A donor in a prolate valley

The masses along x, y and z are 1, 1 and 5. In effective atomic units H = ½p_x² + ½p_y² + 0.1p_z² − 1/r. Enclose E, the third level with L_z = m = 1 and even parity under z → −z, in the 3D continuum.

Bounds are rounded outwards (lower ones down, upper ones up). Gaps and percentages come from the printed numbers.

Lowering every inverse mass to 0.2 leaves a Coulomb level with n = 4, so E ≥ −1/(2·0.2·4²) ≥ −0.15625.

To prove E ≥ ε, show that H − ε has at most two negative eigenvalues. For a share t of the kinetic energy, write H − ε = [t(p² + λ²)/2 − 1/r] + W. The bracket is diagonal in the Sturmians, which are Coulomb functions with the common exponent λ and ⟨1/r⟩ = 1. Its entries are tλn − 1, with n = radial nodes + ℓ + 1, so only the first few are negative. W is a sum of squares ‖Xψ‖². Projecting each Xψ on a few Sturmians can only lower it, and leaves a finite matrix (Bazley–Fox).

Take t = 0.2, λ = 0.86 and ε = −0.07397, so that W = 0.4(p_x² + p_y²) + 0.00001. Drop the last term, which is positive. Let c₁ to c₉ be ψ's coefficients on (nℓ) = 2p, 3p, 4p, 4f, 5p, 5f, 6p, 6f, 6h. The bracket is nonnegative on all others, and on these it gives
  −0.656c₁² − 0.484c₂² − 0.312c₃² − 0.312c₄² − 0.14c₅² − 0.14c₆² + 0.032c₇² + 0.032c₈² + 0.032c₉².
Projected on n ≤ 5, the term in p_x² + p_y² adds
  0.5447(c₁ + (9/19)c₂ − (2√10/95)c₃ + 0.3727c₄ − (√5/19)c₅ + (4√30/133)c₆ − (√35/95)c₇ + 0.06989c₈)²
  + 0.6518(c₂ + (√10/6)c₃ − (√15/126)c₄ − (√5/9)c₅ + (4√30/63)c₆ − (√35/45)c₇ + (4√15/105)c₈)²
  + 0.6880(c₃ − (√6/42)c₄ + (4√2/15)c₅ − (2√3/105)c₆ − (√14/15)c₇ + (4√6/35)c₈)²
  + 0.6094(c₄ + (5√2/62)c₆ − (7/62)c₈ + (5√14/31)c₉)²
  + 0.5137(c₅ − (√6/28)c₆ + (2√7/7)c₇ − (3√3/28)c₈)²
  + 0.2378(c₆ + (√2/3)c₈ − (√7/15)c₉)²
  + 0.1720(c₇)²
  + 0.1720(c₈)²
  + 0.1720(c₉)².
The sum has the diagonal −0.111, 0.290, 0.559, 0.376, 0.519, 0.204, 0.554, 0.353, 0.433. Eliminating c₉ down to c₁ gives the pivots 0.433, 0.344, 0.501, 0.142, 0.233, −0.020, 0.429, −0.648, 0.209. With only two negative pivots, E ≥ −0.07397.

Now every square is projected on n ≤ N + 1 and ℓ ≤ max ℓ + 1. The upper bound is Rayleigh–Ritz's on n ≤ N, with its own λ, and both are checked in interval arithmetic.
N | max ℓ | functions | λ | t | lower | upper | gap/binding | seconds, given λ
4 | 3 | 4 | 0.85 | 0.19 | −0.074 | −0.0474 | 0.48 | 0.05
6 | 5 | 9 | 0.85 | 0.17 | −0.0622 | −0.0533 | 0.16 | 0.06
8 | 7 | 16 | 0.6 | 0.2 | −0.05612 | −0.05496 | 0.021 | 0.06
11 | 10 | 30 | 0.8 | 0.17 | −0.055385 | −0.055291 | 0.0017 | 0.06
15 | 11 | 54 | 0.8 | 0.17 | −0.0553500 | −0.0553407 | 1.7e-4 | 0.06
21 | 13 | 98 | 1 | 0.11 | −0.05534564 | −0.05534475 | 1.6e-5 | 0.08
29 | 16 | 168 | 1.2 | 0.076 | −0.055345256 | −0.055345161 | 1.7e-6 | 0.1
41 | 20 | 310 | 1.5 | 0.049 | −0.0553452114 | −0.0553452093 | 3.8e-8 | 0.2
The binding energy obeys 0.0553452093 ≤ −E ≤ 0.0553452114, and relative gaps use its lower end. The earlier lower bounds fall short of the best upper one by 182% (heaviest mass) and 34% (the worked projection).

At N = 21 and ε = −0.05534564, W = 0.445(p_x² + p_y²) + 0.045p_z² + 0.00034564. Without the term in p_x² + p_y², the bound is −0.26; without p_z², the bound is −0.0640.

Keeping only the lowest angular momenta, at N = 21 and the same λ, with t searched afresh:
max ℓ | its weight in ψ at N = 41 (uncertified) | lower | upper
1 | 0.0488 | −0.086 | −0.037
3 | 0.7408 | −0.0638 | −0.0483
5 | 0.1811 | −0.0571 | −0.0539
7 | 0.0259 | −0.05555 | −0.05512
9 | 0.0030 | −0.055367 | −0.055315

The best Ritz function's moments (uncertified) are ⟨1/r⟩ ≈ 0.111, ⟨x² + y²⟩ ≈ 110, ⟨z²⟩ ≈ 27.3, ⟨p_x² + p_y²⟩ ≈ 0.0842 and ⟨p_z²⟩ ≈ 0.132.

Other levels, bounded the same way:
sector | level | lower | upper | level − E ≥ | ≤
m = 0, even in z | 1 | −0.791140 | −0.791084 | −0.735795 | −0.735738
m = 0, odd in z | 1 | −0.293309 | −0.293294 | −0.237964 | −0.237948
m = 1, odd in z | 1 | −0.098212 | −0.098209 | −0.042867 | −0.042863
m = 1, even in z | 1 | −0.161259 | −0.161257 | −0.105914 | −0.105911

Varying the mass along z:
mass along z | binding at least | at most
1.5 | 0.037466 | 0.037467
3.5 | 0.050465 | 0.050468
5 | 0.055345 | 0.055346
7 | 0.059861 | 0.059864